Which cubic operators a lower bound can do without

Example 1: Fe(NO)₂H₂ (singlet), in the valence orbitals of 6-31G

Fe(NO)₂H₂, tetrahedral at the metal. Its nuclei are fixed at these points, in Å:
Fe 0 0 0.65
N2 1.355 0 −0.308
O3 2.311 0 −0.984
N4 −1.355 0 −0.308
O5 −2.311 0 −0.984
H6 0 −1.306 1.574
H7 0 1.306 1.574
We keep 32 electrons in 24 localized RHF/6-31G valence orbitals, freeze 26 core electrons and leave out everything beyond the span of the intrinsic atomic orbitals (built on a minimal ANO-RCC basis, with no 4p shell on Fe). Filled in Hartree–Fock: 1 = d(Fe), 2 = d′(Fe), 3 = σ(Fe–N2), 4 = π(Fe–N2), 5 = πy(Fe–N4), 6 = σ(Fe–H6), 7 = σ(Fe–H7), 8 = σ(N2–O3), 9 = πy(N2–O3), 10 = sp(O3), 11 = p(O3), 12 = sp(N4), 13 = σ(N4–O5), 14 = π(N4–O5), 15 = sp(O5), 16 = py(O5). Empty: 17 = d′′(Fe), 18 = sd(Fe), 19 = d(Fe) + py(N4) + s(H6) − s(H7), 20 = σ*(H6–Fe–H7), 21 = σ*(N2–O3), 22 = πy*(N2–O3), 23 = σ*(N4–O5), 24 = π*(N4–O5).

H is the Hamiltonian in these orbitals, defined by its integrals rounded to doubles, and E₀ is its lowest singlet energy, in this finite basis and not the continuum. Energies are in millihartree, measured from the Hartree–Fock energy, rounded to −1521.37262 hartree. Hartree–Fock means the solution that our iterations reach, which need not be the lowest. Bounds are proved, rounding errors included, and other numbers are only computed. The bounds are rounded outwards, and the windows between them come from the printed numbers. A solve can stop short of its optimum, usually by under 0.1 millihartree, so two solves of the same program can differ slightly.

A lower bound L comes from a semidefinite program that writes H − L as a sum of squares, plus terms that vanish at this electron number and spin. The P, Q and G conditions supply the squares O†O in which O is a sum of terms a_p a_q (P), of terms a†_p a†_q (Q), or of terms a†_p a_q and a constant (G). The T2′ condition supplies (C + u)†(C + u) + (C + v)(C + v)†, whose three-body parts cancel. Here C is a sum of cubic terms a†_p a_q a_r, and u and v are sums of single annihilators. We use the doublet part of T2′, in which C has spin ½ and is a sum of terms E_pq a_r, where E_pq = a†_p↑ a_q↑ + a†_p↓ a_q↓. The dual program minimizes the energy over one- and two-electron density matrices that give the vanishing terms a zero mean and no allowed square a negative one. No real state need have these relaxed density matrices. A square's mean is a quadratic form in its coefficients, so each condition says that this form's matrix has no negative eigenvalue. To write it, we normal-order the terms with respect to Hartree–Fock, and count distinct products of spin-orbital operators as orthonormal.

An upper bound comes from a trial state, for which we try two or more choices of orbitals and starting point, suggested by a rough solve with T2′, and keep the most promising. Apart from the bound, we compute the state's second-order perturbation correction, from a random sample of its terms if there are too many to sum.

A selected-CI trial state of about 500,000 determinants in localized orbitals gives E₀ ≤ −461.2, and second-order perturbation theory would lower its energy by 24.5. P, Q and G give E₀ ≥ −692.9, so the window between the bounds is 231.7 wide.

The whole T2′ matrix has rows for 24³ = 13824 index triples pqr. It gives E₀ ≥ −540.2, a window of 79.0. We now shrink it. Each round tries removing each of several sets of triples, solves again, and keeps the removal that loses least per triple. We stop after 11 rounds, or sooner if we have lost 40% of the whole matrix's gain or have fewer than four candidates.

We sort the orbitals into classes: d = 1, 2, 17 (valence d); f = 3–16 (other filled); e = 18–24 (other empty). A pattern such as e†de stands for the terms a†_p a_q a_r with p in e, one of q and r in d and the other in e, and ∗ is any orbital.

Two measures of a set come from the present certificate, before any new solve. Its weight is its share of the squared coefficients of all the cubic terms. Its deletion cost is the mean that the squares would have at the relaxed density matrices, where they now vanish, if we just deleted those terms.

We consider the patterns with at most one ∗. A round's candidates are those that hold between 5% and 60% of the remaining triples, counting as one any that would remove the same triples. We measure them all, or a random 50 if there are more. If there are more than eight, we try the five with the lowest ratio of deletion cost to (triples removed)^1.5, and three others at random.

Round 1, with 13824 triples. We try 8 of the 18 candidates.
set | triples | weight | deletion cost
d†e∗ | 861 | 3.8% | 48.9
f†df | 1176 | 4.7% | 19.3
f†d∗ | 1890 | 6.0% | 36.6
f†ff | 2744 | 27% | 69.4
f†f∗ | 6664 | 64% | 183
e†e∗ | 2009 | 21% | 111
∗†ff | 4704 | 29% | 165
∗†ee | 1176 | 9.6% | 125
Losses (here and below, from the unrounded bounds), smallest first: f†df 8.6, d†e∗ 12.9, f†ff 16.8, f†d∗ 19.3, ∗†ee 25.2, ∗†ff 30.3, e†e∗ 37.9, f†f∗ 66.2.
We remove f†ff, which leaves E₀ ≥ −557.0, a window of 95.8.

Round 2, with 11080 triples. We try 8 of the 22 candidates.
set | triples | weight | deletion cost
d†ff | 588 | 0.3% | 3.4
d†fe | 588 | 1.0% | 6.3
d†f∗ | 1428 | 2.9% | 26.0
f†d∗ | 1890 | 9.4% | 39.0
e†d∗ | 945 | 3.9% | 33.4
e†f∗ | 3332 | 7.2% | 76.6
∗†ff | 1960 | 1.1% | 29.8
∗†fe | 4704 | 63% | 131
Losses, smallest first: d†ff 2.6, d†fe 3.9, ∗†ff 13.5, d†f∗ 15.1, e†d∗ 16.6, f†d∗ 22.2, e†f∗ 35.7, ∗†fe 63.4.
We remove d†ff, which leaves E₀ ≥ −559.6, a window of 98.4.

Round 3, with 10492 triples. We try 8 of the 20 candidates.
set | triples | weight | deletion cost
d†fe | 588 | 1.0% | 6.4
d†e∗ | 861 | 5.6% | 50.1
f†df | 1176 | 7.7% | 20.6
f†de | 588 | 1.3% | 21.3
f†ee | 686 | 3.0% | 98.8
e†ff | 1372 | 0.7% | 23.1
e†f∗ | 3332 | 7.5% | 72.3
∗†fe | 4704 | 64% | 131
Losses, smallest first: d†fe 4.1, e†ff 10.9, f†df 11.0, d†e∗ 13.8, f†de 14.0, f†ee 23.2, e†f∗ 35.2, ∗†fe 64.0.
We remove d†fe, which leaves E₀ ≥ −563.7, a window of 102.5.

Round 4, with 9904 triples. We try 8 of the 17 candidates.
set | triples | weight | deletion cost
f†d∗ | 1890 | 11% | 43.7
f†f∗ | 3920 | 64% | 117
f†e∗ | 4018 | 60% | 195
e†df | 588 | 0.6% | 14.7
e†ff | 1372 | 0.8% | 24.8
e†fe | 1372 | 6.1% | 29.7
e†f∗ | 3332 | 7.6% | 68.9
∗†fe | 4116 | 62% | 111
Losses, smallest first: e†df 7.9, e†ff 12.0, e†fe 14.2, f†d∗ 29.2, e†f∗ 36.7, f†f∗ 54.3, ∗†fe 59.9, f†e∗ 65.4.
We remove e†ff, which leaves E₀ ≥ −575.8, a window of 114.6.

Round 5, with 8532 triples. We try 8 of the 16 candidates.
set | triples | weight | deletion cost
f†df | 1176 | 8.2% | 22.8
f†de | 588 | 1.4% | 22.4
f†d∗ | 1890 | 10% | 45.8
f†ee | 686 | 2.9% | 95.4
e†d∗ | 945 | 4.5% | 36.6
e†f∗ | 1960 | 9.5% | 50.2
∗†df | 2016 | 9.7% | 49.9
∗†fe | 4116 | 64% | 144
Losses, smallest first: f†df 13.4, f†de 15.7, e†d∗ 18.2, e†f∗ 24.6, ∗†df 27.0, f†ee 29.7, f†d∗ 31.2, ∗†fe 65.1.
We remove f†df, which leaves E₀ ≥ −589.1, a window of 127.9.

Round 6, with 7356 triples. We try 8 of the 15 candidates.
set | triples | weight | deletion cost
f†ee | 686 | 3.3% | 93.7
f†e∗ | 4018 | 66% | 223
e†df | 588 | 0.4% | 7.8
e†d∗ | 945 | 2.2% | 19.7
e†fe | 1372 | 12% | 38.9
e†f∗ | 1960 | 12% | 46.2
∗†de | 1008 | 7.2% | 63.0
∗†fe | 4116 | 73% | 148
Losses, smallest first: e†df 5.6, e†d∗ 15.2, e†fe 16.9, e†f∗ 23.0, ∗†de 26.3, f†ee 29.4, ∗†fe 65.3, f†e∗ 77.3.
We remove e†df, which leaves E₀ ≥ −594.8, a window of 133.6.

Round 7, with 6768 triples. We try 8 of the 12 candidates.
set | triples | weight | deletion cost
d†d∗ | 405 | 6.7% | 64.4
f†de | 588 | 1.1% | 15.7
f†d∗ | 714 | 1.7% | 19.5
f†fe | 2744 | 62% | 126
f†e∗ | 4018 | 67% | 225
e†fe | 1372 | 11% | 39.8
e†e∗ | 2009 | 25% | 80.0
∗†de | 1008 | 7.1% | 62.2
Losses, smallest first: f†de 14.4, e†fe 17.4, f†d∗ 19.0, d†d∗ 21.2, ∗†de 28.5, e†e∗ 37.4, f†fe 52.1, f†e∗ 77.3.
We remove e†fe, which leaves E₀ ≥ −612.2, a window of 151.0.

Of the 152.7 that the whole matrix gains over P, Q and G, 80% of the triples keep 89% and 39% of the triples keep 53%.

Example 2: nitrosamine with its H4–N1–N2–O dihedral at 90°, in 6-31G

The definitions and methods carry over from above, with every symbol now referring to this example.

Nitrosamine (H₂N₂O, SMILES NN=O, with its heavy atoms numbered from the left), turned about its N1–N2 bond so that the dihedral H4–N1–N2–O is 90° (from 0°). Its nuclei are fixed at these points, in Å:
N1 0.16 0.207 −0.987
N2 0.261 −0.401 0.164
O −0.397 0.061 1.08
H4 0.777 0.977 −1.255
H5 −0.556 −0.106 −1.622
We keep 18 electrons in 28 localized RHF/6-31G orbitals, and freeze 6 core electrons. Filled in Hartree–Fock: 1 = p(N1), 2 = σ(N1–N2), 3 = σ(N1–H4), 4 = σ(N1–H5), 5 = sp(N2), 6 = σ(N2–O), 7 = π(N2–O), 8 = s(O), 9 = p(O). Empty: 10 = σ*(N1–N2), 11 = σ*(N1–H4), 12 = σ*(N1–H5), 13 = σ*(N2–O), 14 = π*(N2–O). Outer (empty, and beyond the valence shells): 15–18 = s, px, py, pz on N1; 19–22 = s, px, py, pz on N2; 23–26 = s, px, py, pz on O; 27 = s on H4; 28 = s on H5.

Energies are in millihartree, measured from the Hartree–Fock energy, rounded to −184.67475 hartree.

A selected-CI trial state of about 500,000 determinants in localized orbitals gives E₀ ≤ −360.8, and second-order perturbation theory would lower its energy by 10.0. P, Q and G give E₀ ≥ −481.9, so the window between the bounds is 121.1 wide.

The whole T2′ matrix has rows for 28³ = 21952 index triples pqr. It gives E₀ ≥ −373.7, a window of 12.9. We now shrink it.

We sort the orbitals into classes: c = 7, 14 (most correlated, with an occupation in the trial state more than 0.1 from Hartree–Fock's); f = 1–6, 8, 9 (other filled); e = 10–13 (other empty valence); o = 15–28 (outer). A pattern such as o†co stands for the terms a†_p a_q a_r with p in o, one of q and r in c and the other in o, and ∗ is any orbital.

We consider the patterns with at most one ∗.

Round 1, with 21952 triples. We try 8 of the 21 candidates.
set | triples | weight | deletion cost
o†f∗ | 5376 | 28% | 84.2
o†eo | 1568 | 8.4% | 2.0
o†e∗ | 2912 | 13% | 5.0
o†oo | 2744 | 3.1% | 0.74
o†o∗ | 8232 | 45% | 15.2
∗†fe | 1792 | 13% | 15.4
∗†fo | 6272 | 33% | 20.1
∗†oo | 5488 | 3.6% | 12.7
Losses (here and below, from the unrounded bounds), smallest first: o†oo 0.37, o†eo 0.78, ∗†oo 2.6, o†e∗ 3.2, ∗†fo 7.4, o†o∗ 7.7, ∗†fe 8.2, o†f∗ 17.9.
We remove o†oo, which leaves E₀ ≥ −374.1, a window of 13.3.

Round 2, with 19208 triples. We try 8 of the 20 candidates.
set | triples | weight | deletion cost
f†fo | 1792 | 1.4% | 1.9
f†oo | 1568 | 0.2% | 10.3
e†f∗ | 1536 | 12% | 71.9
o†c∗ | 1512 | 10% | 19.1
o†eo | 1568 | 8.5% | 2.5
o†e∗ | 2912 | 13% | 5.6
o†o∗ | 5488 | 45% | 16.1
∗†fo | 6272 | 35% | 19.5
Losses, smallest first: o†eo 0.75, f†fo 0.76, f†oo 1.9, o†e∗ 3.6, o†o∗ 7.3, ∗†fo 8.8, o†c∗ 10.7, e†f∗ 16.2.
We remove f†fo, which leaves E₀ ≥ −374.8, a window of 14.0.

Round 3, with 17416 triples. We try 8 of the 24 candidates.
set | triples | weight | deletion cost
e†fo | 896 | 4.5% | 2.4
e†o∗ | 2352 | 5.3% | 3.0
o†ff | 896 | 0.9% | 56.1
o†f∗ | 5376 | 39% | 86.9
o†eo | 1568 | 6.5% | 1.7
o†e∗ | 2912 | 11% | 4.9
o†o∗ | 5488 | 51% | 19.7
∗†oo | 2744 | 0.3% | 9.3
Losses, smallest first: o†eo 0.79, e†fo 0.81, e†o∗ 1.4, ∗†oo 2.5, o†e∗ 4.2, o†o∗ 10.7, o†ff 14.0, o†f∗ 26.7.
We remove o†eo, which leaves E₀ ≥ −375.6, a window of 14.8.

Round 4, with 15848 triples. We try 8 of the 25 candidates.
set | triples | weight | deletion cost
e†o∗ | 2352 | 6.5% | 3.7
o†fe | 896 | 2.0% | 2.0
o†fo | 3136 | 40% | 15.8
o†e∗ | 1344 | 3.6% | 2.8
o†o∗ | 3920 | 49% | 19.2
∗†cf | 896 | 8.2% | 43.0
∗†fo | 4480 | 47% | 22.1
∗†oo | 2744 | 0.3% | 8.8
Losses, smallest first: e†o∗ 2.1, ∗†oo 2.6, o†fe 2.7, o†e∗ 3.4, o†fo 7.5, ∗†fo 9.5, o†o∗ 9.9, ∗†cf 20.0.
We remove e†o∗, which leaves E₀ ≥ −377.7, a window of 16.9.

Round 5, with 13496 triples. We try 8 of the 23 candidates.
set | triples | weight | deletion cost
c†f∗ | 768 | 3.8% | 21.6
f†eo | 896 | 0.2% | 12.6
f†oo | 1568 | 0.1% | 7.0
o†fo | 3136 | 45% | 16.2
o†e∗ | 1344 | 5.5% | 3.8
o†o∗ | 3920 | 54% | 19.7
∗†fo | 3584 | 46% | 16.6
∗†oo | 1960 | 0.2% | 8.1
Losses, smallest first: f†oo 2.6, ∗†oo 2.9, o†e∗ 5.0, f†eo 6.0, o†fo 8.3, ∗†fo 8.6, o†o∗ 10.6, c†f∗ 11.4.
We remove ∗†oo, which leaves E₀ ≥ −380.6, a window of 19.8.

Round 6, with 11536 triples. We try 8 of the 22 candidates.
set | triples | weight | deletion cost
c†o∗ | 784 | 1.5% | 3.1
o†co | 784 | 9.0% | 3.5
o†fe | 896 | 2.8% | 2.8
o†fo | 3136 | 50% | 21.8
o†e∗ | 1344 | 5.2% | 4.2
o†o∗ | 3920 | 59% | 27.2
∗†fe | 1792 | 12% | 16.0
∗†fo | 3584 | 51% | 22.7
Losses, smallest first: o†co 2.3, c†o∗ 2.7, o†fe 4.0, o†e∗ 5.3, ∗†fe 13.7, o†fo 13.8, ∗†fo 14.7, o†o∗ 19.5.
We remove o†co, which leaves E₀ ≥ −382.9, a window of 22.1.

Round 7, with 10752 triples. We try 8 of the 20 candidates.
set | triples | weight | deletion cost
c†o∗ | 784 | 2.4% | 3.7
o†c∗ | 728 | 1.5% | 17.0
o†ff | 896 | 1.0% | 55.8
o†fe | 896 | 3.0% | 2.7
o†fo | 3136 | 57% | 24.6
o†e∗ | 1344 | 5.3% | 3.9
∗†co | 560 | 0.7% | 4.5
∗†fo | 3584 | 59% | 25.8
Losses, smallest first: c†o∗ 3.8, ∗†co 3.8, o†fe 4.0, o†e∗ 5.2, o†c∗ 13.9, o†fo 17.2, ∗†fo 18.5, o†ff 22.5.
We remove o†e∗, which leaves E₀ ≥ −388.1, a window of 27.3.

Round 8, with 9408 triples. We try 8 of the 20 candidates.
set | triples | weight | deletion cost
c†o∗ | 784 | 2.9% | 3.7
f†c∗ | 864 | 3.3% | 14.4
f†fe | 512 | 3.1% | 3.1
f†e∗ | 1664 | 3.9% | 39.4
f†o∗ | 1344 | 0.3% | 12.6
o†fo | 3136 | 62% | 22.6
∗†ff | 1792 | 13% | 111
∗†fo | 3584 | 64% | 23.9
Losses, smallest first: f†fe 4.0, c†o∗ 4.2, f†o∗ 9.1, f†c∗ 9.7, o†fo 17.6, ∗†fo 19.0, f†e∗ 19.0, ∗†ff 34.8.
We remove ∗†fo, which leaves E₀ ≥ −407.1, a window of 46.3.

Round 9, with 5824 triples. We try 8 of the 22 candidates.
set | triples | weight | deletion cost
f†co | 448 | 0.6% | 2.6
f†fe | 512 | 12% | 3.8
f†f∗ | 1280 | 51% | 15.1
f†o∗ | 1344 | 1.4% | 12.1
o†cf | 448 | 2.9% | 14.1
o†f∗ | 1344 | 7.1% | 62.5
∗†fe | 896 | 25% | 7.3
∗†eo | 1120 | 1.2% | 10.6
Losses, smallest first: f†co 2.7, f†fe 3.9, ∗†eo 8.3, ∗†fe 9.0, f†o∗ 9.7, o†cf 13.0, f†f∗ 21.8, o†f∗ 29.7.
We remove f†co, which leaves E₀ ≥ −409.8, a window of 49.0.

Round 10, with 5376 triples. We try 8 of the 19 candidates.
set | triples | weight | deletion cost
f†c∗ | 416 | 9.3% | 7.3
f†fe | 512 | 12% | 3.9
f†f∗ | 1280 | 52% | 16.5
f†eo | 896 | 0.8% | 9.2
e†f∗ | 640 | 15% | 48.2
∗†cf | 896 | 16% | 33.7
∗†fe | 896 | 24% | 7.6
∗†eo | 1120 | 1.1% | 10.3
Losses, smallest first: f†fe 4.0, f†c∗ 5.7, f†eo 7.0, ∗†eo 7.7, ∗†fe 9.2, f†f∗ 21.8, e†f∗ 23.5, ∗†cf 24.0.
We remove ∗†eo, which leaves E₀ ≥ −417.5, a window of 56.7.

Of the 108.2 that the whole matrix gains over P, Q and G, 72% of the triples keep 98%, 49% of the triples keep 91% and 19% of the triples keep 60%.

Example 3: the molecule C₂H₅NO (SMILES N=CCO) with its N–C2–C3–O dihedral at 30°, in the valence orbitals of 6-31G

The definitions and methods carry over from above, with every symbol now referring to this example.

The molecule C₂H₅NO (SMILES N=CCO, with its heavy atoms numbered from the left), turned about its C2–C3 bond so that the dihedral N–C2–C3–O is 30° (from 0°). Its nuclei are fixed at these points, in Å:
N −0.12 −0.558 −1.354
C2 0.116 0.527 −0.77
C3 −0.117 0.612 0.704
O 0.071 −0.611 1.351
H5 0.049 −0.583 −2.355
H6 0.486 1.448 −1.236
H7 0.567 1.366 1.125
H8 −1.144 0.971 0.877
H9 0.318 −1.244 0.658
We keep 24 electrons in 21 localized RHF/6-31G valence orbitals, freeze 8 core electrons and leave out everything beyond the span of the intrinsic atomic orbitals (built on a minimal ANO-RCC basis). Filled in Hartree–Fock: 1 = sp(N), 2 = σ(N–C2), 3 = π(N–C2), 4 = σ(N–H5), 5 = σ(C2–C3), 6 = σ(C2–H6), 7 = σ(C3–O), 8 = σ(C3–H7), 9 = σ(C3–H8), 10 = sp(O), 11 = p(O), 12 = σ(O–H9). Empty: 13 = σ*(N–C2), 14 = π*(N–C2), 15 = σ*(N–H5), 16 = σ*(C2–C3), 17 = σ*(C2–H6), 18 = σ*(C3–O), 19 = σ*(C3–H7), 20 = σ*(C3–H8), 21 = σ*(O–H9).

Energies are in millihartree, measured from the Hartree–Fock energy, rounded to −207.82082 hartree.

A selected-CI trial state of about 500,000 determinants in localized orbitals gives E₀ ≤ −243.4, and second-order perturbation theory would lower its energy by 0.84. P, Q and G give E₀ ≥ −323.9, so the window between the bounds is 80.5 wide.

The whole T2′ matrix has rows for 21³ = 9261 index triples pqr. It gives E₀ ≥ −246.4, a window of 3.0. We now shrink it.

We sort the orbitals into classes: b = 4, 6, 8, 9, 12 (filled bonds to H); B = 15, 17, 19–21 (empty antibonds to H); f = 1–3, 5, 7, 10, 11 (other filled); e = 13, 14, 16, 18 (other empty). A pattern such as e†be stands for the terms a†_p a_q a_r with p in e, one of q and r in b and the other in e, and ∗ is any orbital.

We consider the patterns with at most one ∗.

Round 1, with 9261 triples. We try 8 of the 27 candidates.
set | triples | weight | deletion cost
b†f∗ | 1225 | 9.2% | 5.6
B†B∗ | 925 | 20% | 13.4
f†bf | 490 | 4.6% | 2.3
f†b∗ | 1295 | 6.8% | 3.6
f†Bf | 490 | 4.8% | 1.9
e†B∗ | 740 | 2.9% | 2.3
e†f∗ | 980 | 5.8% | 47.7
∗†Bf | 1470 | 13% | 7.4
Losses (here and below, from the unrounded bounds), smallest first: f†bf 0.36, f†Bf 0.43, e†B∗ 0.64, f†b∗ 0.93, b†f∗ 0.97, ∗†Bf 1.8, B†B∗ 3.1, e†f∗ 4.9.
We remove f†b∗, which leaves E₀ ≥ −247.4, a window of 4.0.

Round 2, with 7966 triples. We try 8 of the 24 candidates.
set | triples | weight | deletion cost
b†b∗ | 925 | 27% | 18.1
b†f∗ | 1225 | 11% | 6.7
f†Bf | 490 | 5.2% | 2.4
e†b∗ | 740 | 1.1% | 10.1
e†B∗ | 740 | 3.5% | 3.0
∗†Bf | 1470 | 14% | 9.0
∗†Be | 840 | 11% | 26.2
∗†fe | 1176 | 20% | 12.8
Losses, smallest first: f†Bf 0.68, e†B∗ 0.78, b†f∗ 2.3, ∗†Bf 3.0, b†b∗ 4.4, e†b∗ 4.6, ∗†Be 4.8, ∗†fe 5.7.
We remove e†B∗, which leaves E₀ ≥ −248.2, a window of 4.8.

Round 3, with 7226 triples. We try 8 of the 24 candidates.
set | triples | weight | deletion cost
b†B∗ | 925 | 12% | 40.2
b†f∗ | 1225 | 13% | 7.9
f†Bf | 490 | 2.5% | 0.25
f†f∗ | 1225 | 25% | 11.9
∗†bf | 980 | 9.1% | 23.9
∗†BB | 425 | 4.8% | 30.7
∗†Bf | 1190 | 12% | 7.5
∗†fe | 1176 | 20% | 12.5
Losses, smallest first: f†Bf 0.59, b†f∗ 2.7, ∗†Bf 2.8, ∗†BB 3.0, f†f∗ 4.6, b†B∗ 5.1, ∗†fe 6.7, ∗†bf 7.0.
We remove f†Bf, which leaves E₀ ≥ −248.7, a window of 5.3.

Round 4, with 6736 triples. We try 8 of the 29 candidates.
set | triples | weight | deletion cost
b†Bf | 350 | 2.8% | 2.0
b†f∗ | 1225 | 15% | 9.8
B†f∗ | 1225 | 11% | 21.1
B†e∗ | 760 | 9.9% | 7.6
f†B∗ | 455 | 0.3% | 12.4
f†ff | 343 | 12% | 5.7
∗†be | 560 | 9.9% | 7.3
∗†fe | 1176 | 19% | 13.0
Losses, smallest first: b†Bf 0.98, f†ff 1.4, ∗†be 2.5, B†e∗ 3.0, b†f∗ 3.5, f†B∗ 5.3, B†f∗ 6.3, ∗†fe 7.2.
We remove b†Bf, which leaves E₀ ≥ −249.7, a window of 6.3.

Round 5, with 6386 triples. We try 8 of the 28 candidates.
set | triples | weight | deletion cost
b†f∗ | 875 | 13% | 8.1
B†f∗ | 1225 | 12% | 20.7
B†e∗ | 760 | 9.5% | 7.0
f†fe | 392 | 11% | 6.2
e†b∗ | 540 | 0.7% | 9.8
∗†be | 560 | 9.1% | 6.4
∗†BB | 425 | 3.8% | 25.1
∗†fe | 1176 | 19% | 12.5
Losses, smallest first: f†fe 1.7, b†f∗ 2.5, ∗†be 2.5, B†e∗ 3.0, ∗†BB 3.1, e†b∗ 5.9, ∗†fe 7.1, B†f∗ 8.3.
We remove b†f∗, which leaves E₀ ≥ −252.2, a window of 8.8.

Round 6, with 5511 triples. We try 8 of the 29 candidates.
set | triples | weight | deletion cost
B†Bf | 350 | 1.2% | 0.41
B†fe | 280 | 1.0% | 0.35
B†f∗ | 1225 | 2.6% | 11.8
f†ff | 343 | 4.2% | 2.1
f†e∗ | 784 | 25% | 61.5
∗†bb | 350 | 3.1% | 23.7
∗†be | 560 | 17% | 10.4
∗†fe | 896 | 27% | 13.9
Losses, smallest first: B†Bf 0.74, B†fe 0.97, f†ff 1.1, ∗†be 3.4, ∗†bb 4.0, ∗†fe 6.4, B†f∗ 8.6, f†e∗ 9.7.
We remove B†Bf, which leaves E₀ ≥ −253.0, a window of 9.6.

Round 7, with 5161 triples. We try 8 of the 28 candidates.
set | triples | weight | deletion cost
b†b∗ | 575 | 29% | 17.5
B†fe | 280 | 0.9% | 0.15
B†f∗ | 875 | 1.2% | 11.2
B†e∗ | 760 | 17% | 11.6
f†ff | 343 | 4.5% | 2.1
e†bf | 280 | 0.2% | 7.3
∗†fe | 896 | 27% | 14.5
∗†ee | 336 | 7.8% | 46.8
Losses, smallest first: B†fe 1.1, f†ff 1.4, B†e∗ 3.8, b†b∗ 4.1, e†bf 5.1, ∗†ee 6.1, ∗†fe 6.5, B†f∗ 7.9.
We remove B†fe, which leaves E₀ ≥ −254.1, a window of 10.7.

Round 8, with 4881 triples. We try 8 of the 30 candidates.
set | triples | weight | deletion cost
b†bB | 250 | 12% | 7.1
B†f∗ | 595 | 0.3% | 10.7
f†ff | 343 | 4.4% | 2.2
f†f∗ | 735 | 28% | 14.0
f†e∗ | 784 | 25% | 60.8
e†b∗ | 540 | 0.9% | 9.4
∗†be | 560 | 16% | 10.5
∗†fe | 616 | 27% | 14.3
Losses, smallest first: f†ff 1.3, b†bB 1.8, ∗†be 3.5, f†f∗ 4.7, ∗†fe 5.4, B†f∗ 6.8, e†b∗ 7.1, f†e∗ 10.3.
We remove f†ff, which leaves E₀ ≥ −255.4, a window of 12.0.

Round 9, with 4538 triples. We try 8 of the 28 candidates.
set | triples | weight | deletion cost
b†bB | 250 | 14% | 6.6
b†B∗ | 575 | 15% | 42.3
B†bB | 250 | 6.7% | 2.6
B†f∗ | 595 | 0.4% | 10.2
f†e∗ | 784 | 25% | 54.1
e†e∗ | 448 | 8.6% | 5.7
∗†be | 560 | 16% | 8.3
∗†fe | 616 | 25% | 10.1
Losses, smallest first: B†bB 1.1, b†bB 2.0, ∗†be 3.6, e†e∗ 4.5, ∗†fe 6.5, B†f∗ 7.1, b†B∗ 7.9, f†e∗ 13.6.
We remove B†bB, which leaves E₀ ≥ −256.6, a window of 13.2.

Round 10, with 4288 triples. We try 8 of the 27 candidates.
set | triples | weight | deletion cost
b†B∗ | 575 | 24% | 50.8
b†e∗ | 480 | 14% | 16.9
B†f∗ | 595 | 0.4% | 10.8
f†e∗ | 784 | 22% | 53.3
e†fe | 224 | 2.2% | 1.8
e†e∗ | 448 | 7.7% | 5.7
∗†be | 560 | 15% | 8.7
∗†fe | 616 | 23% | 10.1
Losses, smallest first: e†fe 1.9, ∗†be 3.8, e†e∗ 4.6, ∗†fe 6.5, b†e∗ 6.7, B†f∗ 7.2, b†B∗ 10.1, f†e∗ 14.8.
We remove ∗†be, which leaves E₀ ≥ −260.4, a window of 17.0.

Round 11, with 3728 triples. We try 8 of the 29 candidates.
set | triples | weight | deletion cost
b†Be | 200 | 0.4% | 5.4
B†Be | 200 | 3.5% | 1.0
B†e∗ | 280 | 5.2% | 1.6
f†fe | 392 | 17% | 5.4
e†bf | 280 | 0.6% | 8.0
e†fe | 224 | 3.7% | 1.6
∗†bb | 350 | 2.9% | 16.9
∗†fe | 616 | 21% | 7.0
Losses, smallest first: e†fe 1.8, B†Be 2.0, B†e∗ 2.6, f†fe 3.6, b†Be 4.1, ∗†bb 5.1, e†bf 6.3, ∗†fe 6.9.
We remove e†fe, which leaves E₀ ≥ −262.2, a window of 18.8.

Of the 77.5 that the whole matrix gains over P, Q and G, 73% of the triples keep 97%, 49% of the triples keep 88% and 38% of the triples keep 80%.